Band minimum with Rashba spin–orbit coupling and a Zeeman term, in a square lattice with plane group p4

A spin-½ particle in the infinite plane has H = p² + 0.3 p₁σy − 0.3 p₂σx + 0.05 σz + V, where p₁ and p₂ are the components of −i∇ along ∇x and across it (on the side of ∇y), and

V = 0.5 C₁ − 0.6 C₂ + 0.2 C₃
C₁ = cos x + cos y
C₂ = cos x cos y
C₃ = cos(2x + y) + cos(x − 2y)

Lengths are in units of a/2π and energies of (2πħ/a)²/2m, for a square of side a. Reciprocal vectors G = (h, j) have integer entries, and |G|² = h² + j². Bound its least energy E₁ over all Bloch vectors.

Bounds are rounded outwards (lower ones down, upper ones up), and squared distances are rounded up. Percentages come from the printed numbers.

Term by term, V ≥ v = −(0.5×2 + 0.6×1 + 0.2×2) = −2. First bound E₀, the least energy of p² + V, whose eigenfunction is positive and so fully symmetric.

function | t = p² | mean square
f₁ = 1 | 0 | 1
f₂ = cos x + cos y | 1 | 1
f₃ = cos x cos y | 2 | 1/4
f₄ = cos 2x + cos 2y | 4 | 1
f₅ = cos(2x + y) + cos(x − 2y) | 5 | 1
f₆ = cos(2x − y) + cos(x + 2y) | 5 | 1
f₇ = cos 2x cos 2y | 8 | 1/4
f₈ = cos(3x + y) + cos(x − 3y) | 10 | 1

C₁f₁ = f₂
C₂f₁ = f₃
C₃f₁ = f₅
Vf₁ = 0.5 f₂ − 0.6 f₃ + 0.2 f₅
C₁f₂ = f₁ + 2 f₃ + (1/2) f₄
C₂f₂ = (1/2) f₂ + (1/4) f₅ + (1/4) f₆
C₃f₂ = f₃ + (1/2) f₄ + f₇ + (1/2) f₈
Vf₂ = 0.5 f₁ − 0.3 f₂ + 1.2 f₃ + 0.35 f₄ − 0.15 f₅ − 0.15 f₆ + 0.2 f₇ + 0.1 f₈

Orthogonal to f₁ and f₂, p² + V ≥ t + v ≥ 2 − 2 = 0. So E = −0.749 is a lower bound if the Schur complement of p² + V − E on f₁ and f₂ is nonnegative. Each other function lowers that by at most the product of its couplings over t + v − E, which leaves [[a, b], [b, c]], with
a = 0.749 − 0.09/0.749 − 0.04/3.749 ≥ 0.6181
c = 1.449 − 0.36/0.749 − 0.1225/2.749 − 0.045/3.749 − 0.01/6.749 − 0.01/8.749 ≥ 0.9091
|b| = |0.5 + 0.18/0.749 + 0.03/3.749| ≤ 0.7484
As a > 0 and ac ≥ b², E₀ ≥ −0.749. From above, f₁ + u f₂ has energy (u + 0.7 u²)/(1 + u²), and u = −0.52 gives E₀ ≤ −0.260. More functions give −0.43253 ≤ E₀ ≤ −0.43252.

Without V the least energy is min [p² − √(0.09 p² + 0.0025)] = −0.05, so E₁ ≥ −2.0500. Multiplying the minimizing spinor plane wave by that eigenfunction gives E₁ ≤ E₀ − 0.05 ≤ −0.4825. Completing squares, H = (p₁ + 0.15σy)² + (p₂ − 0.15σx)² − 0.045 + 0.05σz + V. A gauge field, even a matrix one, can't bring the kinetic energy below that of the spinor's modulus, so this diamagnetic inequality gives E₁ ≥ E₀ − 0.045 − 0.05 ≥ −0.5276. Or give a share s of p² to the spin terms and the rest to V, and add the two parts' least energies. These rows include the best of s = 0.1, 0.2, …, 0.9:

s | spin part ≥ | lattice part ≥ | E₁ ≥
0.2 | −0.1181 | −0.5370 | −0.6551
0.4 | −0.0674 | −0.6795 | −0.7469

V's symmetries, with the spin turned to match, leave 1/4 of the zone, a triangle with corners Γ = (0, 0), M = (1/2, 1/2) and M′ = (1/2, −1/2). Keep 138 spinor waves, and use H ≥ p² − 0.3 |p| − 2.05 on the rest, with |p| ≥ |G| − max |k|, in a Schur complement at energy 0.5, to get a lower matrix. Cut the domain into cells, and let μ be the lower matrix's least eigenvalue at k, which is at most the lowest band there. For any point c, μ − |k − c|² is concave in k, so its least value at the corners bounds the whole cell. With rounded entries, eight triangles give E₁ ≥ −0.5346:

corners | μ there | c | squared distance to c | least difference
Γ, (1/4, 0), (1/4, −1/4) | −0.5102, −0.5000, −0.4896 | (0.1, −0.1) | 0.0200, 0.0325, 0.0450 | −0.5346
Γ, (1/4, 1/4), (1/4, 0) | −0.5102, −0.4896, −0.5000 | (0.1, 0.1) | 0.0200, 0.0450, 0.0325 | −0.5346
(1/4, −1/4), (1/2, −1/4), M′ | −0.4896, −0.4752, −0.4618 | (0.35, −0.35) | 0.0200, 0.0325, 0.0450 | −0.5096
(1/4, −1/4), (1/2, 0), (1/2, −1/4) | −0.4896, −0.4850, −0.4752 | (0.37, −0.13) | 0.0288, 0.0338, 0.0313 | −0.5188
(1/4, 0), (1/4, 1/4), (1/2, 0) | −0.5000, −0.4896, −0.4850 | (0.34, 0.1) | 0.0181, 0.0306, 0.0356 | −0.5206
(1/4, 0), (1/2, 0), (1/4, −1/4) | −0.5000, −0.4850, −0.4896 | (0.34, −0.1) | 0.0181, 0.0356, 0.0306 | −0.5206
(1/4, 1/4), (1/2, 1/4), (1/2, 0) | −0.4896, −0.4752, −0.4850 | (0.37, 0.13) | 0.0288, 0.0313, 0.0338 | −0.5188
(1/4, 1/4), M, (1/2, 1/4) | −0.4896, −0.4618, −0.4752 | (0.35, 0.35) | 0.0200, 0.0450, 0.0325 | −0.5096

Ritz's value at Γ gives E₁ ≤ −0.510130. The slack is the distance to the best upper bound, as a share of E₀ − E₁ ≈ 0.0776. Now bisect the worst cell repeatedly, each half keeping its parent's bound if that is better. Here the corner values and distances aren't rounded.

method | E₁ ≥ | slack | time
diamagnetic | −0.5276 | 23% | –
sharing, s = 0.2 | −0.6551 | 187% | –
one triangle | −0.7142 | 263% | 12 ms
eight triangles | −0.5320 | 28% | 0.1 s
30 triangles | −0.51069 | 0.72% | 0.5 s
120 triangles | −0.510131 | 0.0013% | 2.3 s

So −0.510131 ≤ E₁ ≤ −0.510130. The spin terms gain between 1.55 and 1.56 times what they do without V. At other couplings:

spin–orbit terms times | E₀ − E₁ | without V | a near-best k
0.5 | [0.0567, 0.0568] | 0.0500 | (0, 0)
1 | [0.0776, 0.0777] | 0.0500 | (0, 0)
1.5 | [0.1137, 0.1140] | 0.0630 | (0, 0)